The vorticity at which a superconducting ring nucleates in a non-uniform field

The linearized Ginzburg–Landau operator H = (−i∇ − A)² − 6r² acts on the continuum ring 1/2 < r < 1, with ∂ψ/∂r = 0 at r = 1/2 and ∂ψ/∂r = −½ψ at r = 1. The field is B = 4 − 16r², in the hole too, so A_φ = 2r − 4r³. Which angular factor e^(imφ) has the lowest level E, and what is E?

Bounds, including those on the potential, are rounded outwards (lower ones down, upper ones up). Gaps come from the printed numbers.

The enclosed flux is Φ = 2r² − 4r⁴ quanta, and sector m has the potential (m − Φ)²/r² − 6r². Since −2 ≤ Φ ≤ 0.25, any m < −2 or m > 1 has a higher potential everywhere than the nearer of those two, and can't be lowest. Put r = 1/2 + ½x and call the radial function f(x). For f > 0 obeying the boundary conditions, a sector's lowest level lies within the range of Hf/f (Barta). When its numerator and denominator are expanded in x^j(1 − x)^(n − j), with n the larger degree, Hf/f is a weighted mean of the ratios of their coefficients. Numerical solutions suggest separating the sectors at −1.2.

The potential alone exceeds −1.1 for m = 1.

m = 0: Hf = [−(16 + 16x)f″ − 16f′ − (5 + 19x + 25x² + 7x³ − 15x⁴ − 17x⁵ − 7x⁶ − x⁷)f]/(4 + 4x), with f′(1) = −(1/4)f(1) and f′(0) = 0.
  f = 9 − x³ − x⁴ + x⁵, f′ = −3x² − 4x³ + 5x⁴,
  Hf/f = (−45 − 75x + 111x² − 122x³ − 241x⁴ + 192x⁵ + 76x⁶ − 24x⁷ − 39x⁸ − 9x⁹ + 9x¹⁰ + 6x¹¹ + x¹²)/(36 + 36x − 4x³ − 8x⁴ + 4x⁶).
The ratios are −45/36 ≈ −1.25, −615/468 ≈ −1.31, −3684/2772 ≈ −1.33, −13037/9896 ≈ −1.32, −30994/23716 ≈ −1.31, −53198/40184 ≈ −1.32, −68496/49340 ≈ −1.39, −66722/44216 ≈ −1.51, −48256/28696 ≈ −1.68, −24864/13156 ≈ −1.89, −8560/4048 ≈ −2.11, −1760/752 ≈ −2.34, −160/64 ≈ −2.50, all below −1.2.

m = −2: Hf = [−(16 + 32x + 16x²)f″ − (16 + 16x)f′ + (75 − 24x − 108x² − 96x³ − 8x⁴ + 32x⁵ + 24x⁶ + 8x⁷ + x⁸)f]/(4 + 8x + 4x²).
  f = 3 + 4x² − 3x³, f′ = 8x − 9x²,
  Hf/f = (97 − 168x + 440x² − 177x³ − 384x⁴ + 36x⁵ + 328x⁶ + 176x⁷ + 3x⁸ − 40x⁹ − 20x¹⁰ − 3x¹¹)/(12 + 24x + 28x² + 20x³ − 8x⁴ − 12x⁵).
The ratios are 97/12 ≈ 8.08, 899/156 ≈ 5.76, 4095/928 ≈ 4.41, 12228/3332 ≈ 3.67, 25890/8000 ≈ 3.24, 38886/13428 ≈ 2.90, 40486/16000 ≈ 2.53, 28696/13468 ≈ 2.13, 14160/7812 ≈ 1.81, 5440/2960 ≈ 1.84, 1712/656 ≈ 2.61, 288/64 ≈ 4.50, all above −1.2.

m = −1: Hf = [−(16 + 32x + 16x²)f″ − (16 + 16x)f′ + (19 − 24x − 76x² − 64x³ + 32x⁵ + 24x⁶ + 8x⁷ + x⁸)f]/(4 + 8x + 4x²).
  f = 15 + 9x² − 8x³ − 2x⁴ + 2x⁵, f′ = 18x − 24x² − 8x³ + 10x⁴,
  Hf/f = (−3 − 456x + 759x² + 80x³ − 1458x⁴ − 202x⁵ + 976x⁶ + 384x⁷ − 153x⁸ − 184x⁹ − 39x¹⁰ + 24x¹¹ + 14x¹² + 2x¹³)/(60 + 120x + 96x² + 40x³ − 36x⁴ − 40x⁵ + 8x⁶ + 8x⁷).
The ratios are −3/60 ≈ −0.05, −495/900 ≈ −0.55, −4947/6216 ≈ −0.80, −22525/26176 ≈ −0.86, −61378/74944 ≈ −0.82, −114070/153896 ≈ −0.74, −159358/232872 ≈ −0.68, −179946/262512 ≈ −0.69, −166568/220132 ≈ −0.76, −119472/135444 ≈ −0.88, −60592/59376 ≈ −1.02, −19600/17552 ≈ −1.12, −3520/3136 ≈ −1.12, −256/256 ≈ −1.00, all above −1.2.

So the ground state has m = 0. Polynomials fitted to flatten Hf/f about the numerical energies, checked exactly, for it and for m = −1, which lies about 0.836 higher:
degree | E ≥ | E ≤ | m = −1 level ≥ | ≤ | E's gap/splitting | seconds
3 | −2.4 | 0.0 | −1.6 | 1.4 | 2.9 | 0.01
4 | −2.00 | −1.35 | −1.14 | −0.51 | 0.78 | 0.02
6 | −1.6889 | −1.6829 | −0.867 | −0.831 | 0.0072 | 0.03
8 | −1.68610 | −1.68559 | −0.8506 | −0.8486 | 6.1e-4 | 0.03
11 | −1.6858472 | −1.6858451 | −0.849644 | −0.849627 | 2.5e-6 | 0.05

The candidate sectors' lowest levels are about 3.129 (m = −2), −0.850 (m = −1), −1.686 (m = 0) and 1.081 (m = 1). The commutator bound H ≥ −B − 6r² would claim −1.5, which is false here: it omits a boundary term.

The lowest sector as B is scaled:
factor | m | lower | upper
0.3 | 0 | −2.3855 | −2.3854
0.55 | 0 | −2.2198 | −2.2197
0.85 | 0 | −1.8964 | −1.8963
1 | 0 | −1.6859 | −1.6858
1.1 | 0 | −1.5282 | −1.5281